Delsarte–Yudin and Cohn–Woo three-point bounds for 37 particles on the sphere S¹² with the Coulomb repulsion 1/r

N = 37 classical particles lie on the unit sphere in ℝ¹³, and r is the chord between two. The energy E sums 1/r over all 666 pairs, and E₀ is its minimum.

Bounds are rounded outwards (lower ones down, upper ones up). The percentages that pairs and triples leave or close come from the printed bounds.

With t = x·y = 1 − r²/2, a pair has f(t) = 1/(2 − 2t)^(1/2). The zonal polynomials of S¹² are P₁ = t, P₂ = (13t² − 1)/12, P₃ = (5t³ − t)/4, P₄ = (85t⁴ − 30t² + 1)/56, … By the addition theorem, each structure factor S_k = 1 + (2/37) Σ_pairs P_k(t) is a sum of squares. For h = Σ c_k P_k,
E = 684.5 c₀ − 18.5 h(1) + Σ_pairs (f − h) + 18.5 Σ_(k≥1) c_k S_k,
so E₀ ≥ 684.5 c₀ − 18.5 h(1) if h ≤ f and c₁, c₂, … ≥ 0.

Where should h touch f? The uniform moments are ⟨t^j⟩ = 0, 1/13, 0, 1/65, … If S₁ to S_m vanished, a particle's 36 partners would have Σ t^j = 37⟨t^j⟩ − 1 = −1, 24/13, −1, −28/65, … up to j = m. Rule m, the Gauss or Radau quadrature for these sums, puts w partners at each root t of a polynomial. As f's derivatives are nonnegative, its Hermite interpolant there is an h ≤ f. Each has c_k ≥ 0, and proves E₀ ≥ 18.5 Σ w f. The last column is the rule's own 1 + Σ w P_(m+1)(t), which no real configuration can make negative. All entries are calculated from the unrounded t and w.
m | polynomial | t (w) | f(t) | lower bound | S_(m+1)
1 | 36t + 1 | −1/36 (36) | 0.6975 | 464.52 | −2.0
2 | (t + 1)(455t − 11) | −1 (1.83), 0.024 (34.17) | 0.5000, 0.7158 | 469.43 | −1.0
3 | 299t² + 156t − 11 | −0.585 (5.04), 0.063 (30.96) | 0.5617, 0.7305 | 470.746 | 1.5
At m = 4, the rule has a root outside (−1, 1). Rule 3 has S₅ = 1.3, S₆ = 0.77, S₇ = 0.97, S₈ = 1.1, S₉ = 1.0, and nothing negative up to k = 16, so by duality those degrees add nothing.

For an explicit h of degree 3, round the nodes to −0.6, −0.6, 0.1, 0.1 (doubled where h is tangent). Calculated unrounded and shown to 6 decimals, f's divided differences are
order 0: 0.559017, 0.559017, 0.745356, 0.745356
order 1: 0.174693, 0.266199, 0.414087
order 2: 0.130723, 0.211269
order 3: 0.115066
h = 0.559017 + 0.174693(t + 0.6) + 0.130723(t + 0.6)² + 0.115066(t + 0.6)²(t − 0.1)
= 0.70675 + 0.359176t + 0.257295t² + 0.115066t³
= 0.726542 + 0.382189 P₁ + 0.237503 P₂ + 0.092053 P₃.
Here f − h = (t + 0.6)²(t − 0.1)² f⁽⁴⁾(ξ)/24 ≥ 0, h(1) = 1.438287 and E₀ ≥ 470.70.

Could real particles follow rule 3? Call its shells A, B. The polynomials ℓ_a = Σ ℓ_ak P_k that are 1 on shell a and 0 on the others are 0.0972 − 1.5442 P₁, 0.9028 + 1.5442 P₁. Sums of their products would be uniform averages, so a pair in shell c, at t, would carry 37 Σ ℓ_ak ℓ_bk P_k(t)/n_k − ℓ_a(1)δ_bc − ℓ_b(1)δ_ac triangles with the other sides a and b, where n_k = 1, 13 counts harmonics. The table uses the unrounded t and ℓ.
ab on c | Gram determinant | count
AA on A | −0.425 | −0.725
AB on A | 0.355 | 4.767
BB on A | 0.646 | 26.191
AA on B | 0.355 | 0.776
AB on B | 0.646 | 4.266
BB on B | 0.989 | 25.692
The count is negative for AA on A. About one particle, each of its B partners would see others at azimuthal cosines −0.591 (×4.266), 0.059 (×25.692), so (from the unrounded values) their structure factors on S¹¹ would start 0, 0, 0.16, 1.52, 1.26, 0.76.

For three distinct particles x, y, z let u = x·y, v = x·z, p = y·z − uv and q = (1 − u²)(1 − v²). The zonal polynomials of the azimuths about x become Q₀ = 1, Q₁ = p, Q₂ = (12p² − q)/11, Q₃ = (14p³ − 3pq)/11, Q₄ = (224p⁴ − 84p²q + 3q²)/143, Q₅ = (288p⁵ − 160p³q + 15pq²)/143, … Averaged over triples, M_k[i, j] = 35⟨u^i v^j Q_k⟩ + ⟨u^(i+j) (1 − u²)^k⟩ is positive semidefinite, by the same addition theorem, and the Gram determinant requires q ≥ p². A semidefinite program adds this up to total degree D, and interval arithmetic verifies its bound.
D | moments | nearest shells t (w) with w > 0.06, uncertified | lower bound | seconds
6 | 22 | −1 (0.1), −0.57 (4.8), 0.01 (11.3), 0.09 (19.7) | 470.804 | 0.08
8 | 40 | −0.69 (2.9), −0.24 (4.8), 0.07 (28.1), 0.43 (0.2) | 471.014 | 0.4
10 | 66 | −1 (0.1), −0.69 (2.7), −0.33 (1.4), −0.02 (21.8), 0.17 (10.1) | 471.067 | 0.9
12 | 101 | …, −0.9 (0.1), −0.66 (3.2), −0.19 (0.5), 0.0009 (25.9), 0.22 (6.2) | 471.091 | 3.1
14 | 146 | −1 (0.1), −0.66 (3.4), 0 (26.7), 0.22 (5.9) | no gain | 6.9
16 | 203 | −1 (0.1), −0.66 (3.4), 0 (26.7), 0.22 (5.9) | no gain | 7.6

The best of 1000 numerical descents has, numerically, 4 kinds of site (32 + 2 + 2 + 1), with t from −0.822 to 0.352. Its verified energy gives 471.091 ≤ E₀ ≤ 471.195. Random positions average 487.25, so the correlation energy (the amount that the upper bound saves) is 16.06. Pairs alone leave 2.8% of the correlation energy. Triples close 12.9% of that at D = 6, 59.7% at D = 8, 71.5% at D = 10, 76.8% at D = 12, 76.8% at D = 14 and 76.8% at D = 16, leaving 0.65%.

At D = 8 the gain over pairs (uncertified) falls to 50% without M₀, 21% without M₁ and 56% without M₂. It stays above 95% without any one of q ≥ p², M₃ and M₄. At D = 14, S₁ to S₅ are 0, 0.0031, 0.016, 1.8, 0.94 in the relaxed optimum (where 0 means under 10⁻⁴) and 1.2×10⁻⁹, 0.0028, 0.00034, 1.9, 0.71 in the trial. On the trial, the certificate's slack comes from penalized triangles (69%), M₂ (17%), pairs off the contacts (10%) and smaller terms (4%). No pair's slack can exceed the gap, so interval bounds on it show that a ground state has every r ≥ 0.63.